Raising a lower bound for paired electrons, a few operators at a time: two empty orbitals and three lone pairs of formic anhydride with its C4–O5 bond stretched to 2.95 Å

Formic anhydride (C₂H₂O₃, SMILES O=COC=O, with its heavy atoms numbered from the left), with its C4–O5 bond stretched from 1.18 to 2.95 Å. It lies in the xy plane. We keep 6 electrons in 5 localized RHF/6-31G orbitals, and freeze the other 32. Filled in the mean field: 1 = sp(C4), 2 = p(O5), 3 = pz(O5). Empty: 4 = pz(C4), 5 = p′(O5).

We keep only the states in which every orbital is empty or holds a pair (seniority zero), so that each orbital is a pseudospin. Let b_p remove the pair from orbital p, and n_p = b_p†b_p. Operators on different orbitals commute, b_p b_p = 0 and b_p b_p† = 1 − n_p. Then H = Σ ε_p n_p + Σ_(p<q) [V_pq n_p n_q + K_pq (b_p†b_q + b_q†b_p)], where ε is the energy of a pair, V the repulsion of two pairs and K the exchange integral. It is defined by these rounded values, in millihartree, and any others are zero.
ε1 = −3355, ε2 = −5522, ε3 = −5522, ε4 = −2534, ε5 = −5539
V12 = 855, V13 = 855, V14 = 1976, V15 = 909, V23 = 2802, V24 = 684, V25 = 2785, V34 = 685, V35 = 2784, V45 = 735
K14 = 72, K15 = 14, K23 = 40, K25 = 40, K35 = 40, K45 = 1

E₀ is the lowest energy of this H for 3 pairs. Leaving out states can only raise the energy, so a lower bound for this H is not one for the whole active space. ⟨H⟩ is linear in the moments, the expectation values of normal-ordered products. As H is real, we can take the state to be real, so that a product and its adjoint have the same moment. Minimizing ⟨H⟩ over all values of the moments that meet a chosen set of necessary conditions is a semidefinite program, and gives a lower bound (the moment or sum-of-squares hierarchy, or bootstrap).

The conditions that we impose are:
- Products of occupations have the moments of some probability distribution over determinants with 3 pairs. Any other moment has the box bounds ±0.5.
- The square O†O has ⟨O†O⟩ ≥ 0 for every real combination O of the operators in a chosen basis, so that their moment matrix ⟨A†B⟩ is positive semidefinite. The basis can hold products of b, b† and n on up to two orbitals. The matrix has a block for each change in the number of pairs: b (with nb), b† (with nb†), b†b (with 1, n and nn), bb and b†b†. A moment enters the program when it first appears in H or in a condition, so a larger basis can bring new unknowns. So we test a candidate on the known part of its matrix, leaving out the operators whose products with it are new moments.

This H is small enough to diagonalize, so we do that first. To make a trial state, we take the main kets of the exact lowest state, and optimize and round their amplitudes. This trial state, which we don't normalize, gives an upper bound. Its kets list the orbitals that hold a pair.
ψ = 200|1 2 3⟩ − 88|1 3 5⟩ − 82|1 2 5⟩ − 29|2 3 4⟩ + 13|3 4 5⟩ + 12|2 4 5⟩ − 2|2 3 5⟩
Its energy is U ≈ −9931.830, and its correlation energy, counted from its first ket, is 45. The orbitals hold 1.96, 1.72, 1.75, 0.04 and 0.53 electrons. By the gap we mean U minus the lower bound, and by a gain or loss a rise or fall of the lower bound. We also use E₀ to judge our progress and decide when to stop.

We start with an empty basis. The bound is then −10094.0.

At each step we look for single operators or small groups that would rule out the current minimizer, and shortlist them, mainly by cheap estimates that use ψ. We try each candidate by solving again, and keep the one that raises the bound most per operator. Those that we show or work through are picked afterwards: the winner, and a sample that favours large gains and violations. Choices are made before rounding, and ties or very near ties are broken arbitrarily. Gains, losses and computed bounds follow from the rounded gaps, so a very small gain or loss shows as zero. Moments, matrix entries, weights and other diagnostics are each rounded from unrounded values, so they can disagree in the last digits, or show as zero when small. Numbers are computed in floating point unless they are called proved. Proved bounds are rounded outwards, and the windows between them come from the printed numbers, as do percentages. By the minimizer we mean the optimal moments, taken near their analytic centre if they aren't unique.

The dual solution is a certificate: it writes ⟨H⟩ as the bound plus nonnegative terms, such as weighted squares. A term's slack is its value in ψ, so the slacks add up to the gap and show where the bound, or ψ, falls short. In a tight certificate, an operator's square can therefore have a large weight only if the operator nearly annihilates ψ. A certificate's split into squares isn't unique, so squares that we quote in different places can come from different splits.

Step 1. The gap is 162.2. We try 22 candidates, and show 11.
Terms with most slack, taking at most one from each block: 144(0.5 + ⟨b1†b4⟩) has 51; 80(0.5 + ⟨b2†b3⟩) has 51; 80(0.5 + ⟨b3†b5⟩) has 16.
(a) The minimizer has ⟨b4†b5⟩ = −0.5 (0.00 in ψ; coefficient 2 in ⟨H⟩, counting every term with this moment), ⟨b1†b5⟩ = −0.5 (−0.01 in ψ; coefficient 28 in ⟨H⟩), ⟨b1†b4⟩ = −0.5 (−0.14 in ψ; coefficient 144 in ⟨H⟩), ⟨n1⟩ = 1, ⟨n4⟩ = 0 and ⟨n5⟩ = 0. For O = b4 + b5 + 0.6 b1,
⟨O†O⟩ = ⟨n4⟩ + ⟨n5⟩ + 0.36⟨n1⟩ + 2⟨b4†b5⟩ + 1.2⟨b1†b4⟩ + 1.2⟨b1†b5⟩ = 0.00 + 0.00 + 0.36 − 1.00 − 0.60 − 0.60 = −1.84, against 0.46 in ψ.
Adding b1, b4 and b5 would constrain ⟨b1†b4⟩, ⟨b1†b5⟩ and ⟨b4†b5⟩, whose box-bound terms have slack 51 + 14 + 1 = 66. They gain 67.4.
(b) The minimizer has ⟨b2†b3⟩ = −0.5 (0.13 in ψ; coefficient 80 in ⟨H⟩), ⟨n2⟩ = 1, ⟨n3⟩ = 1, ⟨b2†b5⟩ = −0.5 and ⟨b3†b5⟩ = −0.5. For O = b2† + b3† + 0.6 b5†,
⟨O†O⟩ = [1 − ⟨n2⟩] + [1 − ⟨n3⟩] + 0.36[1 − ⟨n5⟩] + 2⟨b2†b3⟩ + 1.2⟨b2†b5⟩ + 1.2⟨b3†b5⟩ = 0.00 + 0.00 + 0.36 − 1.00 − 0.60 − 0.60 = −1.84, against 0.05 in ψ.
Adding b2†, b3† and b5† would constrain ⟨b2†b3⟩, ⟨b3†b5⟩ and ⟨b2†b5⟩, whose box-bound terms have slack 51 + 16 + 14 = 81. They gain 85.9.
Gains from other candidates: n1 and b1†b4 → 61.5; b4†b1 and n4 → 61.5; b1 and b4 → 61.5; b2, b3 and b5 → 48.4; b1† and b4† → 61.5; b1†, b4† and n4b1† → 61.5; n1b4† and n4b1† → 61.5; n2b3† and n3b2† → 19.5; n4b5† and n5b4† → 1.0.
We keep n1 and b1†b4. To see why b1†b4 and n1 go together, note that b1†b4|2 3 4⟩ = n1|1 2 3⟩. These kets have amplitudes −29 and 200 in ψ, so they cancel in b1†b4 + 0.14 n1. Its square averages to 0.00003 in ψ, against 0.021 for b1†b4 alone. The new certificate has n1 in the square of b1†b4 + 0.15 n1, with weight 491, and its cross terms with n1 supply all of the coefficient 144 of ⟨b1†b4⟩ in ⟨H⟩.

Step 2. The gap is 100.7. We try 22 candidates, and show 11.
Terms with most slack: 80(0.5 + ⟨b2†b3⟩) has 51; 80(0.5 + ⟨b3†b5⟩) has 16.
(a) The minimizer has ⟨b2†b3⟩ = −0.5 (0.13 in ψ; coefficient 80 in ⟨H⟩), ⟨n2⟩ = 1, ⟨n3⟩ = 1, ⟨n5⟩ = 0, ⟨b2†b5⟩ = −0.5 and ⟨b3†b5⟩ = −0.5. For O = b2† + b3† + 0.6 b5†,
⟨O†O⟩ = [1 − ⟨n2⟩] + [1 − ⟨n3⟩] + 0.36[1 − ⟨n5⟩] + 2⟨b2†b3⟩ + 1.2⟨b2†b5⟩ + 1.2⟨b3†b5⟩ = 0.00 + 0.00 + 0.36 − 1.00 − 0.60 − 0.60 = −1.84, against 0.05 in ψ.
Adding b2†, b3† and b5† would constrain ⟨b2†b3⟩, ⟨b3†b5⟩ and ⟨b2†b5⟩, whose box-bound terms have slack 51 + 16 + 14 = 81. They gain 85.7.
(b) For O = b2† + b3†,
⟨O†O⟩ = [1 − ⟨n2⟩] + [1 − ⟨n3⟩] + 2⟨b2†b3⟩ = 0.00 + 0.00 − 1.00 = −1.00, against 0.53 in ψ.
Adding b2† and b3† would constrain ⟨b2†b3⟩, whose box-bound term has slack 51. They gain 19.4.
Gains from other candidates: the constant, n2 and b3†b2 → 19.4; the constant, b2†b3 and b3†b5 → 19.4; b1†b5 → 10.1; n2, b2†b3 and n2n3 → 19.4; b5†b4 and n5 → 1.0; b2, b3 and b5 → 48.3; b2†, b3† and n3b2† → 19.4; b2† and n2b3† → 19.4; n2b3† and n3b2† → 19.4.
We keep b2†, b3† and b5†. Note that b2†|1 3 5⟩ = b5†|1 2 3⟩. These kets have amplitudes −88 and 200 in ψ, so they cancel in b2† + 0.44 b5†. Its square averages to less than 0.0001 in ψ, against 0.14 for b2† alone. The new certificate has b5† in the square of b2† + b3† + 0.85 b5†, with weight 47, and its cross terms with b5† supply all of the coefficient 80 of ⟨b3†b5⟩ in ⟨H⟩.

Step 3. The gap is 14.99. We try 22 candidates, and show 9.
Slack in each block or other part of the certificate, leaving out any that rounds to zero: box bounds 14.8, determinants 0.2.
Terms with most slack: 28(0.5 + ⟨b1†b5⟩) has 13.8.
(a) The minimizer has ⟨b1†b5⟩ = −0.5 (−0.01 in ψ; coefficient 28 in ⟨H⟩), ⟨n1⟩ = 0.98 and ⟨n5⟩ = 0.27. For O = b1† + 0.5 b5†,
⟨O†O⟩ = [1 − ⟨n1⟩] + 0.25[1 − ⟨n5⟩] + ⟨b1†b5⟩ = 0.02 + 0.18 − 0.50 = −0.30, against 0.20 in ψ.
Adding b1† would bring in the new moments ⟨b1†b2⟩ and ⟨b1†b3⟩, and constrain ⟨b1†b5⟩, whose box-bound term has slack 13.8. It gains 10.20.
(b) The minimizer has ⟨n1n5⟩ = 0.25. For O = n5b1† + 0.5 b5†,
⟨O†O⟩ = [⟨n5⟩ − ⟨n1n5⟩] + 0.25[1 − ⟨n5⟩] + ⟨b1†b5⟩ = 0.02 + 0.18 − 0.50 = −0.30, against 0.18 in ψ.
Adding n5b1† would bring in the new moments ⟨n5b1†b2⟩ and ⟨n5b1†b3⟩, and constrain ⟨b1†b5⟩, whose box-bound term has slack 13.8. It gains 10.20.
Gains from other candidates: b1†b5 → 9.65; b5†b1 and n5 → 3.09; b5†b1, n5 and n1n2 → 4.00; b5†b1, n5 and n1n5 → 10.20; b1, b4 and b5 → 1.15; b4 and b5 → 0.85; n4b5† and n5b4† → 0.93.
We keep b1†.

If a square averages to −v at the minimizer, forcing it up to zero should raise the bound by about kv²/2, where k is its stiffness. A new operator often gains more than that, since it allows other squares too. One extra solve gives the stiffness of every square: 1/k = gᵀ(∇²Φ)⁻¹g, where g is the gradient of that average with respect to the independent moments, and Φ = −μ Σ log det is the interior-point solver's barrier, summed over the blocks and scalar inequalities, at the central path's point with μ = gap/200. These estimates can be a poor guide, so we leave them out at steps where box bounds account for much of the gap, and out of a step's table, or its set of worked examples, if that has an estimate far above the gap.

Step 4. The gap is 4.79. We try 22 candidates, and show 8.
Slack by part: box bounds 1.00, determinants 0.18, b†b 0.30, b† 3.31.
Terms with most slack: the square of b1† + 0.17 b5† − 0.03 b2† − 0.03 b3† with weight 71 has 3.3; 2.0(0.5 + ⟨b4†b5⟩) has 1.0.
The off-diagonal moments that lower the minimizer's energy most, relative to ψ, are ⟨b1†b5⟩ = −0.15 (−0.01 in ψ; coefficient 28 in ⟨H⟩), ⟨b1†b4⟩ = −0.167 (−0.143 in ψ; coefficient 144 in ⟨H⟩), ⟨b4†b5⟩ = −0.5 (0.00 in ψ; coefficient 2 in ⟨H⟩) and ⟨b2†b3⟩ = 0.1293 (0.1325 in ψ; coefficient 80 in ⟨H⟩).
The minimizer has ⟨b4†b5⟩ = −0.5 (0.00 in ψ; coefficient 2 in ⟨H⟩), ⟨n4⟩ = 0.03 and ⟨n4n5⟩ = 0.03. For O = n4b5† + 0.4 b4†,
⟨O†O⟩ = [⟨n4⟩ − ⟨n4n5⟩] + 0.16[1 − ⟨n4⟩] + 0.8⟨b4†b5⟩ = 0.00 + 0.16 − 0.40 = −0.24, against 0.17 in ψ.
Adding b4† and n4b5† would bring in 5 new moments, and give the enlarged matrix the lowest eigenvalue −0.26, whose eigenvector's square has stiffness 150, which suggests a gain of 5.1, except that a gain can't exceed the gap. They gain 4.27, and separately they gain 3.43 and 0.00.
Other candidates:
add | lowest eigenvector of the enlarged matrix | eigenvalue −v | eigenvector's square in ψ | k | kv²/2 | gain
1, b4†b5, n1n5 | 0.8 b4†b5 − 0.4 n1n5 + 0.5 | −0.057 | 0.33 | 250 | 0.41 | 0.83
1, b5†b4, n5 | 0.8 b5†b4 + 0.5 n5 + 0.2 | −0.43 | 0.18 | 110 | 10 | 0.93
b5†b4, n5 | 0.8 b5†b4 + 0.6 n5 | −0.39 | 0.11 | 160 | 12 | 0.93
b4, b5 | 0.8 b4 + 0.6 b5 | −0.37 | 0.12 | 170 | 12 | 0.82
b4† | 0.9 b1† + 0.3 b5† + 0.3 b4† | −0.084 | 0.11 | 1100 | 3.9 | 3.43
n4b5†, n5b4† | 0.7 n4b5† + 0.7 n5b4† + 0.3 b5† | −0.49 | 0.19 | 87 | 10 | 0.94
n5b4† | 0.9 n5b4† + 0.5 b5† | −0.076 | 0.39 | 170 | 0.49 | 0.17
We keep b4†. Note that b1†|2 3 4⟩ = b4†|1 2 3⟩. These kets have amplitudes −29 and 200 in ψ, so they cancel in b1† + 0.14 b4†. Its square averages to 0.00010 in ψ, against 0.021 for b1† alone. The new certificate has b4† in the square of b1† + 0.15 b4† + 0.03 b5†, with weight 487, and its cross terms with b4† supply all of the coefficient 144 of ⟨b1†b4⟩ in ⟨H⟩.

Step 5. The gap is 1.358. We try 22 candidates.
Terms with most slack: 2.1(0.5 − ⟨b4†b5⟩) has 1.07.
As a check, we then solve for each operator not yet in block b†, with these gains: n1b2† → 0.000; n2b1† → 0.000; n1b3† → 0.000; n3b1† → 0.012; n1b4† → 0.000; n4b1† → 0.000; n1b5† → 0.000; n5b1† → 0.000; n2b3† → 0.000; n3b2† → 0.000; n2b4† → 0.000; n4b2† → 0.114; n2b5† → 0.000; n5b2† → 0.000; n3b4† → 0.000; n4b3† → 0.050; n3b5† → 0.000; n5b3† → 0.000; n4b5† → 0.841; n5b4† → 0.168.
The best of these is also the best of our candidates. We keep n4b5†. The new certificate has n4b5† in the square of n4b5† − 0.16 b4†, with weight 7.0.

Step 6. The gap is 0.517. We try 22 candidates, and show 11.
Terms with most slack: the square of n4b5† + 0.36 b1† − 0.1 b4† − 0.03 b2† + … with weight 7.0 has 0.27; 1226⟨n2n3n5⟩ has 0.09.
(a) The minimizer has ⟨b2†b4⟩ = −0.067 (0.00 in ψ; coefficient 0 in ⟨H⟩), ⟨n2n4⟩ = 0.0235 (0.018 in ψ) and ⟨n4⟩ = 0.0235. For O = n4b2† + 0.07 b4†,
⟨O†O⟩ = [⟨n4⟩ − ⟨n2n4⟩] + 0.0049[1 − ⟨n4⟩] + 0.14⟨b2†b4⟩ = 0.0000 + 0.0048 − 0.0094 = −0.0046, against 0.0078 in ψ.
Adding n4b2† would bring in the new moments ⟨n4b1†b2⟩ and ⟨n4b2†b3⟩, and give eigenvalue −0.0070 and stiffness 740, so we expect 0.018. It gains 0.014. The new minimizer satisfies this square mainly by moving ⟨n2n4⟩ from 0.0235 to 0.0205.
(b) The minimizer has ⟨n4b1†b5⟩ = −0.0232 (0.000 in ψ; coefficient 0 in ⟨H⟩), ⟨n1⟩ = 0.9765, ⟨n5⟩ = 0.266, ⟨n1n4⟩ = 0, ⟨n1n5⟩ = 0.266, ⟨n4n5⟩ = 0 and ⟨n1n4n5⟩ = 0. For O = n4b5† + 0.8 b1† − 0.6 b5† + 0.6 n1b5†,
⟨O†O⟩ = [⟨n4⟩ − ⟨n4n5⟩] + 0.64[1 − ⟨n1⟩] + 0.36[1 − ⟨n5⟩] + 0.36[⟨n1⟩ − ⟨n1n5⟩] + 1.6⟨n4b1†b5⟩ − 1.2[⟨n4⟩ − ⟨n4n5⟩] + 1.2[⟨n1n4⟩ − ⟨n1n4n5⟩] − 0.72[⟨n1⟩ − ⟨n1n5⟩] = 0.5586 (diagonal) − 0.5769 (cross terms) = −0.0183, against 0.016 in ψ.
Adding n1b5† would bring in the new moments ⟨n1b2†b5⟩, ⟨n1b3†b5⟩ and ⟨n1b4†b5⟩, and give eigenvalue −0.0083 and stiffness 22000, so we expect 0.76, except that a gain can't exceed the gap. It gains 0.229.
(c) For O = b1†b5 + n1n4,
⟨O†O⟩ = [⟨n5⟩ − ⟨n1n5⟩] + ⟨n1n4⟩ + 2⟨n4b1†b5⟩ = 0.000 + 0.000 − 0.046 = −0.046, against 0.0057 in ψ.
Adding b1†b5 and n1n4 would bring in the new moment ⟨n1b4†b5⟩, and give eigenvalue −0.024 and stiffness 2000, so we expect 0.58, except that a gain can't exceed the gap. They gain 0.229, and separately they gain 0.006 and 0.000.
Gains from other candidates: b1†b5 and n4 → 0.052; n4 and b4†b5 → 0.092; b5†b4 and n5 → 0.153; b5 and n4b1 → 0.223; n4b1 and n4b5 → 0.229; n4b3† → 0.010; n5b4† → 0.154; b1b4 and b4b5 → 0.229.
We keep n1b5†. Note that n1b5†|1 2 3⟩ = b5†|1 2 3⟩. So this ket of ψ is annihilated by n1b5† − b5†. Its square averages to 0.015 in ψ, against 0.72 for n1b5† alone. The new certificate has n1b5† in the square of n1b5† − b5† + n4b5† + 0.004 b1†, with weight 1950, and its cross terms with n1b5† supply 14 of the coefficient 28 of ⟨b1†b5⟩ in ⟨H⟩.

Step 7. The gap is 0.288. We try 13 candidates.
Slack by part: determinants 0.124, b† 0.164.
Terms with most slack: the square of b1† + 0.15 b4† + 0.05 b5† + … with weight 480 has 0.13; 1223⟨n2n3n5⟩ has 0.09.
As a check, we then solve for each operator not yet in block b†, with these gains: n1b2† → 0.000; n2b1† → 0.000; n1b3† → 0.022; n3b1† → 0.001; n1b4† → 0.000; n4b1† → 0.212; n5b1† → 0.000; n2b3† → 0.000; n3b2† → 0.000; n2b4† → 0.000; n4b2† → 0.000; n2b5† → 0.000; n5b2† → 0.000; n3b4† → 0.000; n4b3† → 0.022; n3b5† → 0.000; n5b3† → 0.000; n5b4† → 0.001.
The best of these is also the best of our candidates. We keep n4b1†.

With 10 operators added, the bound is −9931.906 and the gap is 0.076. We stop here, because little is left to gain in this way.

Gains from completing one block: b†b → 0.069; b → 0.069; b† → 0.066; bb → 0.001; b†b† → 0.065.
Putting every allowed operator into the basis would leave a gap of 0.007.

A cheaper search takes the candidate with the highest score per operator at each step, without trying the others. Let −v be the lowest eigenvalue that the candidate's block would have at the minimizer, and s the average in ψ of that eigenvector's square. From the same start, each score picks up to 10 operators, and stops sooner if it finds no candidate that fits. These are its picks, and the gap after each:
By the violation v: b1, b4 and b5 → 94.8; b2†, b3† and b5† → 13.84; b1† → 3.74; n3b1† → 3.71; n2b1† → 3.63; n5b1† → 1.145.
By the relative violation v/(v + s): b3† and b5† → 153.4; b2† → 76.3; n5b1† → 62.6; b5†b4 and n5 → 61.6; b1† and b4† → 0.364; n5b4† → 0.363; b5†b1 → 0.232.
By their product v²/(v + s): b2†, b3† and b5† → 76.3; b1† and b4† → 1.358; n4b5† and n5b4† → 0.363; n5b1† → 0.361; n4b1 and n4b5 → 0.220.
The search above left 0.076 after 10 operators.

For a proof in whole numbers, we take the conditions that we chose, and leave out operators or split blocks wherever that loses little. We then search for whole numbers near their sum-of-squares certificate for 10⟨H⟩, by lattice reduction and simulated annealing. Each Gram matrix Z below is given by its lower triangle. It is positive semidefinite, since in Gaussian elimination every pivot is positive, and so Σ Z_AB ⟨A†B⟩ ≥ 0.

n4b1†: 21557
b1†: −16697 16688
b5†: −61 0 9117
n4b5†: 577 −436 −8767 8816
n1b5†: −80 140 −8785 8774 8796
b3†: 0 0 400 0 0 542
b2†: 0 0 400 0 0 400 533
b4†: 713 7 0 10 0 0 0 107
Pivots: 21557, 3755, 9116, 373, 38, 74, 2.1, 0.01

Subtract the averages of all these from 10⟨H⟩. For example, these coefficients of 10⟨H⟩ split as follows:
⟨b1†b4⟩: 1440 = 1440 (b†)
⟨b1†b5⟩: 280 = 280 (b†)
⟨b2†b3⟩: 800 = 800 (b†)
⟨b2†b5⟩: 800 = 800 (b†)
⟨b3†b5⟩: 800 = 800 (b†)
⟨b4†b5⟩: 20 = 20 (b†)
The part of the remainder that has only occupations is −26987 − 8088⟨n1⟩ − 54687⟨n2⟩ − 54678⟨n3⟩ − 4678⟨n4⟩ − 46273⟨n5⟩ + 8550⟨n1n2⟩ + 8550⟨n1n3⟩ − 9625⟨n1n4⟩ + 316⟨n1n5⟩ + 28020⟨n2n3⟩ + 6840⟨n2n4⟩ + 27850⟨n2n5⟩ + 6850⟨n3n4⟩ + 27840⟨n3n5⟩ − 1368⟨n4n5⟩ + 17548⟨n1n4n5⟩.
Its lowest values on determinants are −99320 on n1n2n3, −99320 on n1n3n5, −99320 on n2n3n4, −99319 on n1n2n5, −99303 on n2n4n5 and −99294 on n3n4n5.
Every other moment cancels.
So E₀ ≥ −99320/10. The computed bound was −9931.906, so this shorter proof gives up 0.094.

With the trial state, we have proved −9932.000 ≤ E₀ ≤ −9931.829, a window of 0.171, or 0.38% of ψ's correlation energy. Our earlier diagonalization gave E₀ ≈ −9931.837, so the lower bound is off by 0.163 and the upper by 0.008.